Spin conditions in density-matrix bounds: HNPNH, (7e, 5o)

The model geometry is planar C2v, with these bond lengths in Å: each P–N 1.56; N1–H1, N2–H2 1.01. Angles: N2–P–N1 120°, H1–N1–P 120°. Dihedral: N2–P–N1–H1 180°. H is the Coulomb Hamiltonian of 7 electrons in the 5 natural orbitals of a ²A₁ CASSCF/cc-pVDZ solution, with 12 inner orbitals (6 a₁, 2 b₁, 4 b₂) kept full. This finite model is defined by its integrals in double precision, and its lower bounds say nothing about the continuum.

Orbitals (C2v labels; main atomic weights):
1 (a₁): mixed; P 3s 34%, N 2p 28%, P 3p 24%
2 (b₂): mixed; N 2p 76%, P 3p 13%
3 (a₂): nonbonding π; N 2p 96%
4 (a₁): in-plane π*(P–N); N 2p 60%, P 3p 22%
5 (b₁): π*(P–N); P 3p 53%, N 2p 46%

The determinant Φ with occupations |22210⟩ and unpaired spins up lies at −450.6956 hartree. E is H's lowest doublet eigenvalue, in millihartree (mEh) from there, and −E will be called the correlation energy. How much does each way of imposing the spin tighten the lower bound, and can the bounds order the doublet and the quartet of this H?

Energy bounds are rounded outwards (lower ones down, upper ones up). The gaps and percentages that follow come from the printed numbers, and are rounded up where marked ≤.

⟨H⟩ is linear in the one- and two-electron density matrices (the moments), so its minimum under conditions that every state obeys is a lower bound, here certified in interval arithmetic. The minimizing moments are called the optimum. With annihilators a, occupations n = a†a and their total N, ⟨B†B⟩ ≥ 0 for any linear combination B of monomials aa (D), a†a† (Q) or a†a (G). For aaa (T1) or a†aa (T2), the three-electron terms cancel in ⟨B†B + BB†⟩ ≥ 0. T2′ is ⟨B†B + CC†⟩ ≥ 0, where C is of type a†aa and B adds single annihilators to it.

Full CI (10 ²A₁ functions) gives a state Ψ with the leading weights |22210⟩ 0.943, |21121⟩ 0.036, |22012⟩ 0.018, |12022⟩ 0.0012, |02212⟩ 0.00091, |20212⟩ 0.00030 and occupations 1.997, 1.963, 1.925, 1.037, 0.078. Ψ proves E ≤ −43.520 and is numerically exact, so a lower bound's gap to that is its own slack. The lowest quartet (⁴B₂, led by |22111⟩ 0.963, |12121⟩ 0.037) is at most 149.304.

With only ⟨X(N − 7)⟩ = 0, for X = 1 or a†a, every spin is admitted. ⟨X(S_z − 1/2)⟩ = 0 admits every S ≥ 1/2. ⟨S²⟩ = 3/4 can also be put on spin-averaged moments. One can also fix ⟨S²⟩ together with any S_z of the doublet. In the top component, S_z = 1/2, which is Ψ's and has 4 ↑ and 3 ↓ electrons, ⟨S₋S₊⟩ = 3/4 − 1/2×3/2 = 0, so ⟨XS₊⟩ = 0 as well.

Lower bounds on E, with gaps over the correlation energy:
imposed | moments | DQG | DQG+T1 | DQG+T1+T2′ | seconds | ⟨S²⟩ at DQG
no spin | 64 | −46.33 (6.5%) | −45.78 (5.2%) | −43.788 (0.62%) | 0.08/0.08/0.2 | 0.74
S², averaged | 64 | −46.27 (6.3%) | −45.74 (5.1%) | −43.781 (0.60%) | 0.09/0.1/0.3 | 0.75
S_z = 1/2 alone | 141 | −45.024 (3.5%) | −43.918 (0.91%) | −43.521 (≤ 0.0023%) | 0.1/0.2/0.6 | 0.75
S², S_z = 1/2, S₊ | 141 | −45.013 (3.4%) | −43.900 (0.87%) | −43.521 (≤ 0.0023%) | 0.1/0.2/0.4 | 0.75

The top component closes 46% of the averaged DQG gap. In a true doublet, the projection theorem gives that component's n↑, n↓ = n/2 ± 2/3 ⟨s·S⟩ for an orbital with occupation n and spin s. At the DQG optima (uncertified):
orbital | n↑, n↓ in Ψ | top component | averaged n | averaged ⟨s·S⟩ | implied n↑, n↓
1 | 0.999, 0.998 | 0.998, 0.997 | 1.994 | 0.001 | 0.998, 0.996
2 | 0.999, 0.964 | 0.999, 0.960 | 1.958 | 0.026 | 0.996, 0.962
3 | 0.960, 0.965 | 0.957, 0.963 | 1.916 | −0.002 | 0.957, 0.959
4 | 1.000, 0.037 | 1.000, 0.042 | 1.044 | 0.721 | 1.003, 0.041
5 | 0.042, 0.036 | 0.046, 0.038 | 0.088 | 0.003 | 0.046, 0.042
No doublet has n₄↑ = 1.003.

Even in the top component, the DQG optimum violates T1, for example on orbitals 3 [nonbonding π], 4 [in-plane π*(P–N)] and 5 [π*(P–N)]. Take B₁ = a₅↓a₅↑a₄↓ and B₂ = a₄↓a₃↓a₃↑ (braces are anticommutators).
rounded mean of | Ψ | DQG
{B₁†, B₁} = n₄↓n₅↑n₅↓ + (1−n₄↓)(1−n₅↑)(1−n₅↓) = 1 − n₄↓ − n₅↑ − n₅↓ + n₄↓n₅↑ + n₄↓n₅↓ + n₅↑n₅↓ | 0.9443 | 0.9415
{B₂†, B₂} = n₃↑n₃↓n₄↓ + (1−n₃↑)(1−n₃↓)(1−n₄↓) | 0.0182 | 0.0194
{B₁†, B₂} = [n₄↓ + (1−n₄↓)]a†₅↑a†₅↓a₃↓a₃↑ = a†₅↑a†₅↓a₃↓a₃↑ | −0.1306 | −0.1381
In the last column the cross term's size exceeds the Cauchy–Schwarz limit √(0.9415×0.0194) = 0.1351. For B = B₁ + 7B₂, ⟨B†B + BB†⟩ = 0.9415 + 49×0.0194 − 14×0.1381 = −0.0413, against 0.0077 in Ψ. Alone, this 2×2 block gives E ≥ −44.963, closing 3.3% of the gap.

There too, the DQG optimum violates T2, for example on orbitals 3 [nonbonding π], 4 [in-plane π*(P–N)] and 5 [π*(P–N)]. Take B₁ = a†₃↑a₅↓a₄↓ and B₂ = a†₅↑a₄↓a₃↓.
rounded mean of | Ψ | DQG
{B₁†, B₁} = (1−n₃↑)n₄↓n₅↓ + n₃↑(1−n₄↓)(1−n₅↓) = n₃↑ − n₃↑n₄↓ − n₃↑n₅↓ + n₄↓n₅↓ | 0.9443 | 0.9404
{B₂†, B₂} = n₃↓n₄↓(1−n₅↑) + (1−n₃↓)(1−n₄↓)n₅↑ | 0.0181 | 0.0187
{B₁†, B₂} = [n₄↓ + (1−n₄↓)]a†₅↑a†₅↓a₃↓a₃↑ = a†₅↑a†₅↓a₃↓a₃↑ | −0.1306 | −0.1381
In the last column the cross term's size exceeds the Cauchy–Schwarz limit √(0.9404×0.0187) = 0.1326. For B = B₁ + 6B₂, ⟨B†B + BB†⟩ = 0.9404 + 36×0.0187 − 12×0.1381 = −0.0436, against 0.0287 in Ψ. Alone, this 2×2 block gives E ≥ −44.911, closing 6.8% of the gap.

With averaged moments, the DQG optimum violates T1, for example on orbitals 3 [nonbonding π], 4 [in-plane π*(P–N)] and 5 [π*(P–N)]. Take B₁ = a₄↓a₄↑a₃↑ and B₂ = a₅↓a₅↑a₃↑.
rounded mean of | averaged Ψ | DQG
{B₁†, B₁} = n₃↑n₄↑n₄↓ + (1−n₃↑)(1−n₄↑)(1−n₄↓) = 1 − n₃↑ − n₄↑ − n₄↓ + n₃↑n₄↑ + n₃↑n₄↓ + n₄↑n₄↓ | 0.0180 | 0.0212
{B₂†, B₂} = n₃↑n₅↑n₅↓ + (1−n₃↑)(1−n₅↑)(1−n₅↓) | 0.0015 | 0.0032
{B₁†, B₂} = [n₃↑ + (1−n₃↑)]a†₄↑a†₄↓a₅↓a₅↑ = a†₄↑a†₄↓a₅↓a₅↑ | −0.0001 | −0.0114
In the last column the cross term's size exceeds the Cauchy–Schwarz limit √(0.0212×0.0032) = 0.0082. For B = B₁ + 2B₂, ⟨B†B + BB†⟩ = 0.0212 + 4×0.0032 − 4×0.0114 = −0.0116, against 0.0236 in the averaged Ψ.

The quartet is bounded with averaged moments and ⟨S²⟩ = 15/4. With the top component's bounds and the two trial energies, that encloses its height above the doublet.
conditions | quartet ≥ | at least | at most
DQG | 149.302 | 149.302 − (−43.520) = 192.822 | 149.304 − (−45.013) = 194.317
DQG+T1 | 149.302 | 149.302 − (−43.520) = 192.822 | 149.304 − (−43.900) = 193.204
DQG+T1+T2′ | 149.303 | 149.303 − (−43.520) = 192.823 | 149.304 − (−43.521) = 192.825
DQG proves that the doublet is the lower of the two in these orbitals, and the last rung pins the splitting to a width of 0.002, or 0.0010% of the trial energies' difference.